How much charge puts NHe⁸⁺'s 1sσ level at −625/18?

An electron in ℝ³ has H = −½Δ − λ(7/r_A + 2/r_B) in atomic units, with A and B fixed 0.6 apart. 1sσ is the lowest level with axial angular momentum 0. We enclose the coupling λ at which its energy is −625/18.

Bounds are rounded outwards (lower ones down, upper ones up), and the denominator ⟨P·WP⟩ is rounded down. Gaps come from the printed bounds.

Put ξ = (r_A+r_B)/0.6, η = (r_B−r_A)/0.6 and ψ = e^(−2.5ξ)P(ξ,η). Times 2r_Ar_B, the equation becomes LP = λWP, with W = 5.4ξ + 3η ≥ 2.4 and
LP = −(ξ²−1)(P_ξξ − 5P_ξ) − 2ξ(P_ξ − 2.5P) − (1−η²)(P_ηη − 6.25P) + 2ηP_η.
L is symmetric for the weight e^(−5ξ), under which ξ and η are independent, with ⟨ξ⟩ = 6/5, ⟨ξ²⟩ = 37/25, ⟨η²⟩ = 1/3, ⟨η⁴⟩ = 1/5, ⟨η⁶⟩ = 1/7, ⟨η⁸⟩ = 1/9, ⟨η¹⁰⟩ = 1/11 and ⟨η¹²⟩ = 1/13.

λ is the lowest eigenvalue of this problem, and Temple's bound needs a floor ρ under the second. The values of 1/λ are the eigenvalues of the attraction relative to −½Δ + 625/18. For one charge Z they are (3/25)Z times 1 (once), 1/2, 1/3, …, from hydrogen's levels at m = 0. By Weyl's inequality, the sum's second is at most A's second plus B's first. So 1/λ₂ ≤ (21/25)(1/2) + (6/25)(1), and ρ = 50/33 will do. Adding the two top ones already gives λ ≥ 25/27.

L acts as
L(1) = 6.25 + 5ξ − 6.25η²,
L(η) = 8.25η + 5ξη − 6.25η³,
L(η²) = −2 + 12.25η² + 5ξη² − 6.25η⁴,
L(η³) = −6η + 18.25η³ + 5ξη³ − 6.25η⁵,
L(η⁴) = −12η² + 26.25η⁴ + 5ξη⁴ − 6.25η⁶,
so P = 2 + 4η + 5η² + 5η³ + 2η⁴ has LP = 2.5 + 10ξ + 3η + 20ξη + 24.75η² + 25ξη² + 66.25η³ + 25ξη³ + 21.25η⁴ + 10ξη⁴ − 31.25η⁵ − 12.5η⁶ and WP = 10.8ξ + 6η + 21.6ξη + 12η² + 27ξη² + 15η³ + 27ξη³ + 15η⁴ + 10.8ξη⁴ + 6η⁵.
Then ⟨P·LP⟩/⟨P·WP⟩ ≈ 371.042/329.777, the mean, is between 1.1251 and 1.1252, so λ ≤ 1.1252. The residual f = LP − 1.13WP is
2.5 − 2.204ξ − 3.78η − 4.408ξη + 11.19η² − 5.51ξη² + 49.3η³ − 5.51ξη³ + 4.3η⁴ − 2.204ξη⁴ − 38.03η⁵ − 12.5η⁶.
Averaged over η, f² is about 65.627 − 105.68ξ + 45.507ξ², and its exact coefficients give ⟨f²⟩ ≤ 6.17. The variance is at most ⟨f²/W⟩/⟨P·WP⟩, and W ≥ 2.4 puts that under 6.17/(2.4×329.777) ≤ 0.00780. Temple's bound, mean − variance/(ρ − mean), is λ ≥ 1.1251 − 0.00780/(50/33 − 1.1252) ≥ 1.105.

Goerisch's device recovers what W ≥ 2.4 wastes: for any polynomial w, ⟨f²/W⟩ ≤ 2⟨fw⟩ − ⟨Ww²⟩ + ⟨(f−Ww)²⟩/2.4. From 2.58 at w = 0, the best w of degrees (0,1) in ξ and η gives 2.53 (λ ≥ 1.1054), (1,2) gives 1.86 (λ ≥ 1.1106), (1,4) gives 1.14 (λ ≥ 1.1162), (2,6) gives 0.819 (λ ≥ 1.1187) and (4,8) gives 0.817 (λ ≥ 1.1187).

At w = 0, dropping any term but the 2 from 2 + 4η + 5η² + 5η³ + 2η⁴ leaves [0.50, 1.21] without 4η, [0.18, 1.22] without 5η², [0.60, 1.19] without 5η³ and [0.99, 1.14] without 2η⁴.

Lehmann's method maximizes Temple's bound over all P of given degrees in ξ and η, still with ρ = 50/33. The small w has the same degrees as P, and the large w, which the gap refers to, one more in ξ and two more in η. Each row raises whichever degree turns out to help more.
degrees | λ ≥ (small w) | λ ≥ (large w) | λ ≤ | gap/λ | time
(0,0) | none | none | 1.569 | – | 1 ms
(0,1) | none | 0.683 | 1.258 | 51% | 3 ms
(0,2) | 0.919 | 1.037 | 1.150 | 10% | 4 ms
(0,3) | 1.079 | 1.104 | 1.128 | 2.1% | 6 ms
(0,4) | 1.1135 | 1.1204 | 1.1247 | 0.38% | 8 ms
(0,5) | 1.1185 | 1.1227 | 1.1244 | 0.15% | 10 ms
(1,5) | 1.12342 | 1.12370 | 1.12395 | 0.022% | 30 ms
(1,6) | 1.123814 | 1.123893 | 1.123930 | 0.0033% | 50 ms
(2,6) | 1.123900 | 1.123914 | 1.123927 | 0.0012% | 0.1 s

By scaling, charges 7 and 2 at the distance 0.6λ have the energy (−625/18)/λ². By the virial theorem, distance times energy falls as they part, so NHe⁸⁺ at 0.6 has 1sσ above (−625/18)/1.123914 ≥ −30.90.